Quantum free energy of two quartic wells joined by a spring at T = 1

With ħ and Boltzmann's constant 1, H = (p_x² + p_y²)/2 + V on the whole plane, and V = 2(x − y)² + (1/2)x⁴ + y⁴. Bound F = −T ln Z, where Z = tr e^(−H/T).

Bounds are rounded outwards (lower ones down, upper ones up), and the gaps between them come from the printed numbers, unless stated otherwise.

Expanded, V = (1/2)x⁴ + y⁴ + 2x² − 4xy + 2y².

Take a Gaussian state centred at 0 with covariances [1/3, 2/15; 2/15, 4/15] in position and [10/7, −2/7; −2/7, 11/7] in momentum. By Wick, ⟨x⁴⟩ = 1/3, ⟨y⁴⟩ = 16/75, ⟨x²⟩ = 1/3, ⟨xy⟩ = 2/15 and ⟨y²⟩ = 4/15, so ⟨H⟩ = 3/2 + 1/6 + 16/75 + 2/3 − 8/15 + 8/15 = 191/75. The covariances' product has eigenvalues (n + ½)² = (43 − 3√17)/105, (43 + 3√17)/105, and those Bose occupations give the entropy S = Σ[(n + 1)ln(n + 1) − n ln n] ≈ 0.7561. Any state has ⟨H⟩ − TS ≥ F (Gibbs–Bogoliubov), so F ≤ 1.7906.

Oscillator states |n,m⟩ of frequencies 5/2 and 5/2 have ⟨H⟩ = (3/25)n² + (6/25)m² + (217/100)n + (229/100)m + 223/100, whose lowest values are 2.230, 4.520, 4.760, 7.050, 7.050, 7.770. By Peierls's inequality their Boltzmann factors sum to at most Z, so all those with n, m ≤ 17 together give F ≤ 2.0454.

From below, V = (5/2)x² − 4xy + 3y² − 3/8 + P with P = (1/2)(x² − 1/2)² + (y² − 1/2)² ≥ 0. Dropping P lowers every level, and leaves a harmonic well with floor −3/8, Hessian [5, −4; −4, 6] and ω² = (11 − √65)/2, (11 + √65)/2. The floor plus Σ T ln(2 sinh(ω/2T)), about −0.3750 + 0.2527 + 1.4969, gives F ≥ 1.3746.

Golden–Thompson, tr e^(A+B) ≤ tr e^A e^B, puts F above its classical value: Z ≤ (T/2π) ∫e^(−V/T). The first factor is 0.15915, and interval arithmetic puts the integral at most 1.8268, so F ≥ 1.2353.

Jensen's inequality for paths about their centroid (Feynman–Hibbs) smears V with variance 1/(12T) = 1/12 into (1/2)x⁴ + y⁴ + (9/4)x² − 4xy + (5/2)y² + 35/96. The same formula then bounds Z from below, with an integral of at least 1.03949, so F ≤ 1.7992.

Another split, picked for its gap in a larger basis, is V = 5x² − 4xy + 6y² − 17/2 + P with P = (1/2)(x² − 3)² + (y² − 2)². Now keep P, and let Π project on the harmonic well's states of few quanta. The levels of ΠHΠ bound F from above. Replacing P by the smaller PΠ(ΠPΠ)⁻¹ΠP (Bazley–Fox) bounds it from below, and changes only finitely many harmonic levels, so the rest sum exactly. Gaps are relative to the estimated mean energy above V's minimum, Δ ≈ 2.58.
quanta | states | F ≥ | F ≤ | gap/Δ | time
1 | 3 | −0.597 | 2.036 | 102% | <0.01 s
2 | 6 | 1.126 | 1.850 | 28% | <0.01 s
4 | 15 | 1.747 | 1.764 | 0.66% | <0.01 s
6 | 28 | 1.75646 | 1.75723 | 0.030% | 0.01 s
8 | 45 | 1.756677 | 1.756753 | 0.0029% | 0.02 s
12 | 91 | 1.7566940 | 1.7566947 | 2.7×10⁻⁵% | 0.04 s
With 15 states the first levels lie in [2.0539, 2.0546], [3.45, 3.49], [5.18, 5.22], [5.224, 5.232], [6.44, 6.99], [6.96, 7.76]. With the first split, 45 states would leave an unrounded gap of 0.059% of Δ. That split's harmonic bound beats the first row's lower bound.

These are the bounds on F over a range of temperatures, with each simple method's parameters chosen anew.
T | harmonic: F ≥ | classical: F ≥ | 91 states | Gaussian: F ≤ | Peierls: F ≤ | Hibbs: F ≤
2 | −0.221 | 0.126 | [0.446, 0.447] | 0.534 | 0.894 | 0.455
1 | 1.374 | 1.235 | [1.756, 1.757] | 1.791 | 2.046 | 1.800
1/2 | 1.759 | 1.208 | [2.023, 2.024] | 2.040 | 2.220 | 2.237
1/4 | 1.826 | 0.901 | [2.053, 2.054] | 2.067 | 2.226 | 2.971